A moment hierarchy for spins 3/2 on a triangulated polyhedron with 15 vertices

All 15 sites have spin s = 3/2. H = Σ J Sᵢ·Sⱼ over 39 bonds:
J = 1 on the path 1–2–…–15, 1–3, 1–5, 1–6, 2–4, 2–5, 3–6, 4–6, 4–7, 4–8, 5–8, 5–9, 6–9, 7–9, 7–13, 7–14, 8–10, 8–14, 9–13, 10–12, 10–13, 10–14, 11–14, 11–15, 12–15, 13–15
It has 1.1×10⁹ states and 12 site symmetries. Enclose its ground-state energy E₀.

Bounds are rounded outwards (lower ones down, upper ones up). Gaps and percentages come from the printed bounds.

Luttinger–Tisza. As a matrix, J + diag(μ) ⪰ 0 for μ = 2 on {1,2,3,11,12,15} and 3 on {4…10,13,14}. Then H + ½Σ μSᵢ² is a sum of squares, and E₀ ≥ −½Σ μ s(s+1) = −½(6×2×3.75 + 9×3×3.75) ≥ −73.125. With s² instead, unentangled states have ⟨H⟩ ≥ −43.875.

Or split H into solvable pieces and their symmetry images, and add up the minima. S(A) sums the spins on the sites A:
  0.5 S(1,2,5)² ≥ 0.5×(1/2)×(3/2) = 0.375; likewise S(1,3,6)², S(2,3,4)², S(10,11,12)², S(11,14,15)² and S(12,13,15)²
  0.5 S(4,5,8)² ≥ 0.5×(1/2)×(3/2) = 0.375; likewise S(4,6,7)², S(5,6,9)², S(7,13,14)², S(8,10,14)² and S(9,10,13)²
  0.5 S(7,8,9)² ≥ 0.5×(1/2)×(3/2) = 0.375
Subtract the squares' s(s+1) terms, 19.5×3.75 = 73.125. So E₀ ≥ 6×0.375 + 6×0.375 + 0.375 − 73.125 = −68.25. Luttinger–Tisza's optimum would make 0.5 S(1,2,5)² ≈ 0.00, below its minimum.

From above, couple spins of sizes a and b to c (a ⊗ b → c), step by step. In a coupled state Sᵢ acts as gᵢS(A) (projection theorem), with g = 1 at first. Joining A to B adds the energy K times the product S(A)·S(B), where K = Σ J gᵢgⱼ over the bonds between them:
  Align S(1,4,9,12,14) to 15/2: g = 1/5.
  Align S(2,6,8,11,13) to 15/2: g = 1/5.
  Align S(3,5,7,10,15) to 15/2: g = 1/5.
  S(1,4,9,12,14) with S(2,6,8,11,13), 15/2 ⊗ 15/2 → 8: product (72 − 63.75 − 63.75)/2 = −27.75, K = 13×1×(1/5)×(1/5) = 0.52, energy −14.43; g scales by 1/2 and 1/2.
  S(1,2,4,6,8,9,11,12,13,14) with S(3,5,7,10,15), 8 ⊗ 15/2 → 1/2: product (0.75 − 72 − 63.75)/2 = −67.5, K = 26×1×(1/10)×(1/5) = 0.52, energy −35.1.
So E₀ ≤ −14.43 − 35.1 = −49.53, with S = 1/2.

Matrix-product states of spin 1/2 keeping 10, 30, 100 and 300 multiplets (10 s) certify E₀ ≤ −52.214, −52.868, −52.931 and −52.932. From below, minimize ⟨H⟩ over moments that obey ⟨O†O⟩ ≥ 0 for O in a growing span of operators, and two commutator conditions that any ground state meets. Quadratics are Sᵢ·Sⱼ, Sᵢ×Sⱼ and the symmetric traceless tensors SᵢᵃSⱼᵇ (also with i = j). Gaps are relative to the best trial energy, −52.932:
  the identity and the 15 spins, which is Luttinger–Tisza with the best μ (15 moments, <0.1 s): E₀ ≥ −73.125, gap 38%
  + quadratics on the 39 bonds (237 moments, 0.1 s): E₀ ≥ −55.344, gap 4.6%
  + quadratics on 78 pairs within distance 2 (494 moments, 0.6 s): E₀ ≥ −53.990, gap 2.0%
  + quadratics on all 105 pairs (547 moments, 0.8 s): E₀ ≥ −53.954, gap 1.9%
  + ⟨[H, Sᵢ·Sⱼ×Sₖ]⟩ = 0 (547 moments, 0.6 s): E₀ ≥ −53.945, gap 1.9%
  + ⟨[O†, [H, O]]⟩ ≥ 0 (547 moments, 3 s): E₀ ≥ −53.819, gap 1.7%
So −3.5880 ≤ E₀/15 ≤ −3.5288. Entanglement gains at least −43.875 + 52.932 = 9.057, and the enclosure's width, 0.887, is 9.8% of that.

The quadratics gain 19.171 in reaching −53.954. That bound falls to −56.131 (11% of the gain lost) without Sᵢ·Sⱼ, falls to −66.371 (65% of the gain lost) without Sᵢ×Sⱼ and barely changes without the tensors.

Uncertified mean ⟨Sᵢ·Sⱼ⟩ in the last relaxation (trial state in brackets), for 75 of the 105 pairs:
  distance 1: −1.52 (−1.50) on 6 pairs like 1–2, −1.41 (−1.38) on 12 pairs like 1–5, −1.28 (−1.31) on 6 pairs like 4–5, −1.34 (−1.30) on 12 pairs like 4–7, −1.33 (−1.33) on 3 pairs like 7–8
  distance 2: 2.18 (2.18) on 6 pairs like 1–4, −0.95 (−0.98) on 12 pairs like 1–7
  distance 3: −0.88 (−0.86) on 12 pairs like 1–10
  distance 4: −0.81 (−0.80) on 6 pairs like 1–11
The pieces' gap of 29% arises as the trial state's unrounded correlations give 0.5 S(1,2,5)² ≈ 1.36 against 0.375, 0.5 S(4,5,8)² ≈ 1.7 against 0.375 and 0.5 S(7,8,9)² ≈ 1.6 against 0.375.

With ⟨H⟩ at most the trial energy, quadratics and commutators certify that in any ground state ⟨Sᵢ·Sⱼ⟩, averaged over the 12 pairs like 4–7, is in [−1.51, −1.17], out of [−3.75, 2.25]. Likewise S(S+1) ≤ 4, so the total spin is at most 3/2.